Confinement by zero-point motion across flat valleys

(a) A particle in three dimensions has H = −∇² + V with V = x²y²/2 + 18x²z² + 18y²z² (ħ²/2m = 1). E₀ is its lowest energy. V vanishes along every axis. Show that the spectrum is discrete all the same, and enclose E₀.
(b) As in (a), with V = 18x²y² + 18x²z² + 18y²z².

Bounds are rounded outwards (lower ones down, upper ones up), and the constant 1.018 is rounded down. Percentage gaps come from the rounded numbers as printed.

(a) Split each term 2kx²y² of V into equal halves. One borrows a share s of y's kinetic energy, with −s∂²/∂y² + kx²y² ≥ √(sk)|x|, and the other borrows likewise from x. What is left separates, and −μ∂²/∂x² + g|x| ≥ 1.018(μg²)^(1/3) by the first zero of Ai′. That operator has a discrete spectrum, so H has too.

Let x lend 1/4, y lend 1/4 and z lend 1/4 to each term that contains it. Then
  x: μ = 1 − 2(1/4) = 1/2, g = √((1/4)·(1/4)) + √((1/4)·9) = 1/4 + 3/2 = 7/4, μg² = 49/32
  y: μ = 1 − 2(1/4) = 1/2, g = √((1/4)·(1/4)) + √((1/4)·9) = 1/4 + 3/2 = 7/4, μg² = 49/32
  z: μ = 1 − 2(1/4) = 1/2, g = √((1/4)·9) + √((1/4)·9) = 3/2 + 3/2 = 3, μg² = 9/2
so E₀ ≥ 1.018[(49/32)^(1/3) + (49/32)^(1/3) + (9/2)^(1/3)] > 4.02.

Upper bound. Let ψ² be Gaussian with variances (α, β, δ) and mean 0, so that its kinetic energy is 1/(4α) + 1/(4β) + 1/(4δ). Here ⟨V⟩ = αβ/2 + 18αδ + 18βδ. With α = 1/4, β = 1/4 and δ = 1/6, E₀ ≤ (1 + 1 + 3/2) + (1/32 + 3/4 + 3/4) = 161/32 < 5.04.

So 4.02 ≤ E₀ ≤ 5.04, a gap of 20% of the upper bound.

(b) Let x lend 1/4, y lend 1/4 and z lend 1/4 to each term that contains it. Then
  x: μ = 1 − 2(1/4) = 1/2, g = √((1/4)·9) + √((1/4)·9) = 3/2 + 3/2 = 3, μg² = 9/2
  y: μ = 1 − 2(1/4) = 1/2, g = √((1/4)·9) + √((1/4)·9) = 3/2 + 3/2 = 3, μg² = 9/2
  z: μ = 1 − 2(1/4) = 1/2, g = √((1/4)·9) + √((1/4)·9) = 3/2 + 3/2 = 3, μg² = 9/2
so E₀ ≥ 1.018[(9/2)^(1/3) + (9/2)^(1/3) + (9/2)^(1/3)] > 5.04.

Upper bound. Here ⟨V⟩ = 18αβ + 18αδ + 18βδ. With α = 1/6, β = 1/6 and δ = 1/6, E₀ ≤ (3/2 + 3/2 + 3/2) + (1/2 + 1/2 + 1/2) = 6.

So 5.04 ≤ E₀ ≤ 6.00, a gap of 16% of the upper bound.